Bounds along a uniform stretch of Li₃⁷⁺ (isosceles triangle with apex angle 90°)

Two electrons move in the continuum around fixed nuclei: Li(1) and Li(3) are each a distance R from Li(2), at an angle of 90°. In atomic units Ĥ = h₁ + h₂ + 1/r₁₂ + 24.3639…/R, with h = −∇²/2 − 3/r_Li(1) − 3/r_Li(2) − 3/r_Li(3), and the last term of Ĥ is the Coulomb energy among the centres. A third electron is also added, with its own h and repulsions. The point group is C2v, with Li(1) at (0, 0.71, −0.24)R, Li(2) at (0, 0, 0.47)R and Li(3) at (0, −0.71, −0.24)R. Enclose the lowest singlet, triplet, doublet and quartet at R = 0.5, 0.8 and 1.5, and the two-electron levels between those sizes.

Bounds are rounded outwards (lower ones down, upper ones up), with a²L rounded down and the tangents' coefficients up. Gaps come from the printed numbers.

Certified lower bounds on the lowest few levels of h are:

R | 1a₁ | 1b₂ | 2a₁ | 1b₁
0.5 | −17.215 | −11.042 | −9.290 | −7.789
0.8 | −12.920 | −9.950 | −8.804 | −6.543
1.5 | −8.790 | −7.916 | −7.755 | −4.785

The electrons' repulsion is positive, so filling those levels gives a lower bound, called bare. Bazley's bound restores part of the repulsion, by the Cauchy–Schwarz inequality 1/r₁₂ ≥ (Q r₁₂ Q)⁻¹ on a set Q of orbital pairs. Correlated Gaussians give the upper bound. If that lies below Bazley's bound ρ on the next level of the same symmetry (or a later one, if several are treated together), their residual, weighted by the inverse kinetic energy, gives a third lower bound (Temple and Lehmann). The lowest singlet has no node and so is totally symmetric, while for other spins the lower bounds are taken over every symmetry and Gaussians are tried in the likeliest. The leading configurations' weights are uncertified. These first tables omit the Coulomb energy among the centres, and give in brackets the gap to the upper bound as a share of the trial function's mean electron repulsion W.

R | lowest singlet found | W | bare | Bazley | ρ | best enclosure
0.5 | ¹A₁ (1a₁)² 99% | 2.161 | −34.430 | −32.303 (6.4%) | −24.689 | [−32.1638020, −32.1637842] (0.00082%)
0.8 | ¹A₁ (1a₁)² 98% | 1.572 | −25.840 | −24.246 (5.4%) | −20.133 | [−24.1607860, −24.1607500] (0.0023%)
1.5 | ¹A₁ (1a₁)² 81%, 1a₁ 2a₁ 14% | 0.891 | −17.580 | −16.496 (10%) | −15.43 | [−16.407327, −16.407076] (0.028%)

R | lowest triplet found | W | bare | Bazley | ρ | best enclosure
0.5 | ³B₂ 1a₁ 1b₂ over 99% | 1.383 | −28.257 | −26.872 (3.0%) | −21.091 | [−26.8311380, −26.8310939] (0.0032%)
0.8 | ³B₂ 1a₁ 1b₂ over 99% | 1.038 | −22.870 | −21.826 (2.8%) | −17.754 | [−21.7974270, −21.7973930] (0.0033%)
1.5 | ³B₂ 1a₁ 1b₂ 98% | 0.628 | −16.706 | −16.064 (8.8%) | −15.122 | [−16.008991, −16.008873] (0.019%)

R | lowest doublet found | W | bare | Bazley | ρ | best enclosure
0.5 | ²B₂ | 5.153 | −45.472 | −40.306 (4.9%) | −35.38 | [−40.06234, −40.05586] (0.13%)
0.8 | ²B₂ | 3.880 | −35.790 | −31.853 (4.1%) | −27.947 | [−31.7225, −31.6923] (0.78%)
1.5 | ²B₂ | 2.179 | −25.496 | −23.041 (5.9%) | −21.849 | [−23.0106, −22.9118] (4.5%)

R | lowest quartet found | W | bare | Bazley | ρ | best enclosure
0.5 | ⁴B₂ | 3.909 | −37.547 | −33.567 (2.2%) | −31.38 | [−33.5001, −33.4792] (0.53%)
0.8 | ⁴B₂ | 3.092 | −31.674 | −28.542 (2.1%) | −25.675 | [−28.4997, −28.4785] (0.69%)
1.5 | ⁴B₂ | 1.861 | −24.461 | −22.583 (5.3%) | −19.391 | [−22.48928, −22.48501] (0.23%)

R | triplet − singlet with Bazley's bounds | with the best
0.5 | [5.2917842, 5.4719061] | [5.3326462, 5.3327081]
0.8 | [2.3347500, 2.4486070] | [2.3633230, 2.3633930]
1.5 | [0.343076, 0.487127] | [0.398085, 0.398454]

Scaling lengths by R turns R²Ĥ into a kinetic energy plus R times a fixed potential, so for the total energy R²E is concave. At each size a, adding the centres' unrounded energy gives totals L ≤ E ≤ U. Chords of a²L bound R²E from below, and the trial function, of kinetic energy T, gives the tangent a²T + a(U − T)R from above. U is raised by 0.0001, which covers the rounding of T for R ≥ a/2.

a | singlet [L, U] | T | a²L | tangent | halfway to the next size
0.5 | [16.5641, 16.5643] | 13.5072 | 4.1410 | 3.3768 + 1.5286R | E(0.65) ∈ [9.66, 10.30]
0.8 | [6.2941, 6.2944] | 8.9545 | 4.0282 | 5.7309 − 2.1280R | E(1.15) ∈ [1.3, 2.5]
1.5 | [−0.1647, −0.1643] | 7.1819 | −0.3706 | 16.1593 − 11.0193R | —

a | triplet [L, U] | T | a²L | tangent | halfway to the next size
0.5 | [21.8967, 21.8970] | 16.0883 | 5.4741 | 4.0221 + 2.9044R | E(0.65) ∈ [13.03, 13.89]
0.8 | [8.6575, 8.6577] | 11.3628 | 5.5408 | 7.2722 − 2.1640R | E(1.15) ∈ [2.2, 3.7]
1.5 | [0.2336, 0.2339] | 8.4991 | 0.5256 | 19.1230 − 12.3978R | —